Intermediate Hamiltonians for an algebraic well

In the continuum in three dimensions, H = −∇² + V(r) (ħ = 1, mass ½), with V(r) = −15/(1 + r⁴). Bound the lowest level E with ℓ = 0 and with ℓ = 1, by splitting off a solvable Coulomb Hamiltonian H₀ and projecting the rest on N functions. Errors, in brackets, are relative to the binding energy.

Bounds are rounded outwards (lower ones down, upper ones up), and the Sturmians' κ and Z in the safe direction. Errors come from the printed numbers.

Write H = H₀ + W with W > 0. By Cauchy–Schwarz, W ≥ Σ|i⟩(B⁻¹)ᵢⱼ⟨j| for any N functions, where Bᵢⱼ = ⟨i|1/W|j⟩. Bazley takes H₀'s lowest eigenstates, so the levels are bounded below by those of an N×N matrix, but capped at the first level of H₀ that is left out. Ritz's upper bound uses ⟨i|W|j⟩ in place of B⁻¹. Integrals and eigenvalues are enclosed in interval arithmetic, and errors are measured from the middle of a validated node count's interval. The tables give that matrix's lowest eigenvalue, the cap, and the resulting bounds.

For ℓ = 0, −7.515010 < E < −7.515009, and the next level is between −0.2272 and −0.2271. The base potential −9.1/r leaves W = 9.1/r − 15/(1 + r⁴). H₀'s levels begin −20.7025, −5.175625 and −8281/3600, and its first two reduced radial functions are r e^(−91r/20) and (1 − 91r/40)r e^(−91r/40). In the first, ⟨1/W⟩ ≈ 0.168563, whose inverse 5.93250 replaces ⟨W⟩ ≈ 26.9685. For N = 2, with normalized functions, B ≈ [[0.168563, −0.136981], [−0.136981, 0.457473]] and B⁻¹ ≈ [[7.84026, 2.34761], [2.34761, 2.88886]].
N | matrix's lowest | cap | lower | Ritz | lower, next level
1 | −14.770 | −5.175625 | −14.77 (97%) | 6.3 (184%) | −5.18 (2180%)
2 | −13.360 | −8281/3600 | −13.36 (78%) | −5.22 (31%) | −2.31 (917%)
3 | −13.046 | −8281/6400 | −13.05 (74%) | −5.61 (25%) | −1.79 (688%)
4 | −12.920 | −0.8281 | −12.92 (72%) | −5.74 (24%) | −1.79 (688%)
6 | −12.819 | −0.4225 | −12.82 (71%) | −5.84 (22%) | −1.79 (688%)

The deeper base −38/r, tuned for N = 6, has the levels −361, −90.25 and −361/9. In its lowest state, ⟨1/W⟩ ≈ 0.00216859, whose inverse 461.129 replaces ⟨W⟩ ≈ 707.003. For N = 2, with normalized functions, B ≈ [[0.00216859, −0.000868730], [−0.000868730, 0.00967158]] and B⁻¹ ≈ [[478.341, 42.9660], [42.9660, 107.255]].
N | matrix's lowest | cap | lower | Ritz | lower, next level
1 | 100.1 | −90.25 | −90.3 (1100%) | 347 (4720%) | −90.3 (39700%)
2 | 1.121 | −361/9 | −40.2 (435%) | 7.9 (205%) | −40.2 (17600%)
3 | −7.405 | −361/16 | −22.6 (201%) | −6.96 (7.4%) | −22.6 (9850%)
4 | −7.6075 | −14.44 | −14.44 (92%) | −7.439 (1.0%) | −14.5 (6280%)
6 | −7.6082 | −361/49 | −7.609 (1.3%) | −7.447 (0.90%) | −7.37 (3140%)
The cap sets the lower bound on E at N = 1, 2, 3 and 4.

Bound Coulomb states are not complete, but the Sturmians Sₙ, which are r e^(−κr) times Laguerre polynomials orthonormal in the weight 1/r, are. With a base −Z/r, they make H₀ + κ² diagonal, with entries 2κ(n + 1) − Z for n = 0, 1, …. Projecting W on Sₙ/r then proves E ≥ −κ² if that diagonal plus B⁻¹ is positive, and no omitted entry is negative. Any Z ≥ 8.6 keeps W positive, and Z is taken about as large as the omitted entries allow. The Ritz column uses its own κ, at which −κ² is its result. For N = 1, κ = 2.806 and Z = 11.2 give the entries −5.588 and 0.024, and B⁻¹ ≈ 5.58942 lifts the first to 0.0014. For N = 2, κ = 2.753 and Z = 16.5 give the entries −10.994, −5.488 and 0.018. Then B ≈ [[0.08812285, −0.01574196], [−0.01574196, 0.09405135]], and the sum [[0.703545, 1.95789], [1.95789, 5.47219]] has determinant 0.017.
N | κ | Z | lower | Sturmian Ritz | time
1 | 2.806 | 11.2 | −7.88 (4.9%) | −6.05 (19%) | 0.1 s
2 | 2.753 | 16.5 | −7.580 (0.86%) | −7.23 (3.8%) | 0.3 s
3 | 2.7461 | 21 | −7.542 (0.36%) | −7.460 (0.73%) | 0.5 s
4 | 2.7425 | 27 | −7.5214 (0.085%) | −7.468 (0.63%) | 0.7 s
6 | 2.74152 | 38 | −7.51594 (0.012%) | −7.5123 (0.036%) | 1.3 s
From below, two Sturmians beat the best result with six bound states.

For ℓ = 1, −2.46660 < E < −2.46659. With the base −9.1/r, H₀'s levels begin −5.175625, −8281/3600 and −8281/6400, and its first two reduced radial functions are r²e^(−91r/40) and (1 − 91r/120)r²e^(−91r/60). In the first, ⟨1/W⟩ ≈ 0.5587166, whose inverse 1.78982 replaces ⟨W⟩ ≈ 2.95692. For N = 2, with normalized functions, B ≈ [[0.558717, 0.104441], [0.104441, 0.393738]] and B⁻¹ ≈ [[1.88319, −0.499526], [−0.499526, 2.67226]].
N | matrix's lowest | cap | lower | Ritz
1 | −3.386 | −8281/3600 | −3.39 (37%) | −2.21 (10%)
2 | −3.359 | −8281/6400 | −3.36 (36%) | −2.22 (10%)
3 | −3.346 | −0.8281 | −3.35 (36%) | −2.22 (10%)
4 | −3.339 | −0.575069 | −3.34 (35%) | −2.22 (10%)
6 | −3.333 | −0.323477 | −3.34 (35%) | −2.22 (10%)

The deeper base −25/r, tuned for N = 6, has the levels −625/16, −625/36 and −625/64. In its lowest state, ⟨1/W⟩ ≈ 0.021530542, whose inverse 46.4456 replaces ⟨W⟩ ≈ 63.9080. For N = 2, with normalized functions, B ≈ [[0.02153054, −0.008843609], [−0.008843609, 0.05325910]] and B⁻¹ ≈ [[49.8453, 8.27675], [8.27675, 20.1505]].
N | matrix's lowest | cap | lower | Ritz
1 | 7.383 | −625/36 | −17.4 (605%) | 24.9 (1110%)
2 | −2.4051 | −625/64 | −9.77 (296%) | −2.34 (5.1%)
3 | −2.47060 | −6.25 | −6.25 (153%) | −2.4633 (0.13%)
4 | −2.47075 | −625/144 | −4.35 (76%) | −2.4637 (0.12%)
6 | −2.47075 | −625/256 | −2.4708 (0.17%) | −2.4637 (0.12%)
The cap sets the lower bound on E at N = 1, 2, 3 and 4.

With Sturmians, the entries are 2κ(n + 2) − Z. For N = 1, κ = 1.72 and Z = 10.2 give the entries −3.32 and 0.12, and B⁻¹ ≈ 3.32176 lifts the first to 0.0018. For N = 2, κ = 1.632 and Z = 13 give the entries −6.472, −3.208 and 0.056. Then B ≈ [[0.14797374, 0.035642188], [0.035642188, 0.11728938]], and the sum [[0.819675, −2.21581], [−2.21581, 5.99127]] has determinant 0.0011.
N | κ | Z | lower | Sturmian Ritz | time
1 | 1.72 | 10.2 | −2.96 (20%) | none found | 80 ms
2 | 1.632 | 13 | −2.67 (8.2%) | −2.20 (11%) | 0.3 s
3 | 1.598 | 15.9 | −2.554 (3.5%) | −2.29 (7.2%) | 0.4 s
4 | 1.582 | 18.9 | −2.503 (1.5%) | −2.31 (6.3%) | 0.5 s
6 | 1.5726 | 25 | −2.4731 (0.26%) | −2.433 (1.4%) | 1.1 s
From below, these Sturmians don't beat the best result with six bound states.